Gap of a valence-bond solid of spins 2 and 1

An infinite chain repeats the sites A, B, C, of spins 2, 1, 2. H = Σhᵢ has P(3) on AB, P(3) on BC and P(2) + P(3) + P(4) on CA, where P(J) projects two neighbours on total spin J. Bound the bulk gap Δ.

All bounds are rounded outwards (lower ones down, upper ones up). The percentage width comes from the printed bounds, as does the percentage after “at least”, which is rounded down.

The ground state Ω has n = 1, 1, 3 spin-½ singlets on AB, BC, CA, which caps J at 2, 2, 1, and is unique by the AKLT argument. With x = Sᵢ·Sᵢ₊₁:
AB, BC: J = 1, 2, 3 has x = −3, −1, 2, so h = (x + 3)(x + 1)/15
CA: J = 0, 1, 2, 3, 4 has x = −6, −5, −3, 0, 4, so h = (x + 6)(x + 5)(x − 2)(x − 3)/180

Upper bounds. The single mode ΣuᵢSᵢᶻΩ is orthogonal to Ω. Sᵢᶻ raises a bond's total spin J by at most 1, so the bond costs K|uᵢ − uᵢ₊₁|², with K the product of the top J's probability, the mean squared matrix element and the first penalty. Correlations are ⟨SᵢᶻSⱼᶻ⟩ = (Sᵢ+1)(Sⱼ+1)/3 times −n/(n+2) for each bond between.
bond | J: probability | squared element | K | −n/(n+2)
AB | 1: 1/2, 2: 1/2 | 2 → 3: 14/45 | 7/45 | −1/3
BC | 1: 1/2, 2: 1/2 | 2 → 3: 14/45 | 7/45 | −1/3
CA | 0: 2/5, 1: 3/5 | 1 → 2: 7/6 | 7/10 | −3/5
For uᵢ = (−1)ⁱ a cell has energy 182/45 and squared norm 104/7, so Δ ≤ 49/180. Multiplying uᵢ by 1, 3, 1 on A, B, C changes these to 70/9 and 216/7, so Δ ≤ 245/972. Optimizing a plane wave that alters Ω's matrix-product tensors on 1, 2, 3, 4 sites (12, 42, 210, 678 parameters, 3 s) gives Δ ≤ 0.252, 0.2250, 0.2235, 0.2233 at a phase per cell of π. On 3 sites, waves with Sᶻ = 0, 1, 2 give 0.2235, 0.2235, 0.549.

On three sites the penalized spins of the two bonds overlap by 6j symbols. The lowest sectors of h₁ + h₂ with several states in which both bonds can be penalized:
sites | total spin | bond spins | overlaps | least nonzero level
ABC | 1 | 3 × 3 | [[1/15]] | 14/15
ABC | 2 | 3 × 3 | [[1/5]] | 4/5
ABC | 3 | 3 × 3 | [[2/5]] | 3/5
ABC | 4 | 3 × 3 | [[2/3]] | 1/3
BCA | 1 | 3 × 2 | [[1/√15]] | 15E² − 30E + 14 = 0, E = (15 − √15)/15
BCA | 2 | 3 × 2,3 | [[√10/5,1/5]] | (E − 1)(25E² − 50E + 14) = 0, E = (5 − √11)/5
BCA | 3 | 3 × 2,3,4 | [[2√210/35,√30/10,1/√70]] | 1
BCA | 4 | 3 × 3,4 | [[√30/6,√6/6]] | 1
CAB has the same least levels as BCA.
Over all sectors, listed or not, the nonzero levels are at least 1/3 on ABC; 0.3366 on BCA and CAB. As H² ≥ Σ(hᵢ + hᵢ₊₁)² − Σhᵢ², and h² is at most its largest weight times h, H² ≥ γH holds with γ, set by AB, equal to 0.3366 + 1/3 − 1, which is not positive.

Lower bounds. Let εₘ be the least nonzero level of m consecutive terms with open ends. Terms more than 1 apart commute, so their products are ≥ 0, and ‖h‖ ≤ 1. Squaring the block and adding its translates, as Knabe did, then gives Δ ≥ (mεₘ − 1)/(m − 1). Gosset and Mozgunov's weights j(m + 1 − j) on the terms give (28/27)(ε₆ − 3/28) at m = 6. More flexibly, a semidefinite program makes Σᵢⱼhᵢhⱼ/(m − |i − j|) − γΣhᵢ/m + Y⊗1 − 1⊗Y ≥ 0 on the block, where Y acts on the excited states of m − 1 terms, within each total spin. Over all translates Y cancels and only distant products are missing, so H² ≥ γH and Δ ≥ γ.
m | largest matrix | εₘ ≥ | its total spin and sites | Knabe | Gosset–Mozgunov | unknowns in Y | γ | seconds
2 | 3 | 1/3 | 4, ABC | none | none | 5 | fails (≈ −0.33) | 0.04
3 | 12 | 0.2862 | 2, BCAB | none | none | 51 | 0.143 | 0.2
4 | 48 | 0.2676 | 3, ABCAB | 0.0234 | 0.0804 | 651 | 0.2186 | 1
5 | 135 | 0.2643 | 2, BCABCA | 0.0803 | 0.132 | 8510 | 0.2222 | 94
6 | 564 | 0.2471 | 2, BCABCAB | 0.0965 | 0.145 | – | not run | 2

What mattered at m = 4. Each version of that inequality is limited by a worst block state (uncertified), whose products at distance 0, 1, … add up to about the best γ, in units of its energy. With Y = 0 it has 16, 34, 34, 16% of its energy on successive terms (averaged over degenerate states), whereas Y forces equal shares, on average over where the block starts.
version | % of its energy in the leading parts of h | products by distance | γ
Y = 0 | CA(2): 37.2, AB(3): 30.5, BC(3): 30.5, CA(3): 1.8 | 1.0000, −1.0351, 0.1020, 0.0009 | 0.0678
no products beyond distance 1 | AB(3): 34, BC(3): 34, CA(2): 30, CA(3): 2, the rest: <1 | 1.000, −1.004 | none
full | CA(2): 37, AB(3): 31, BC(3): 31, CA(3): 1 | 1.000, −0.884, 0.099, 0.003 | 0.2186

So 0.2222 ≤ Δ ≤ 0.2233, a width of 0.49% of the upper bound. The bound from the best explicit u above is too high by at least 12%.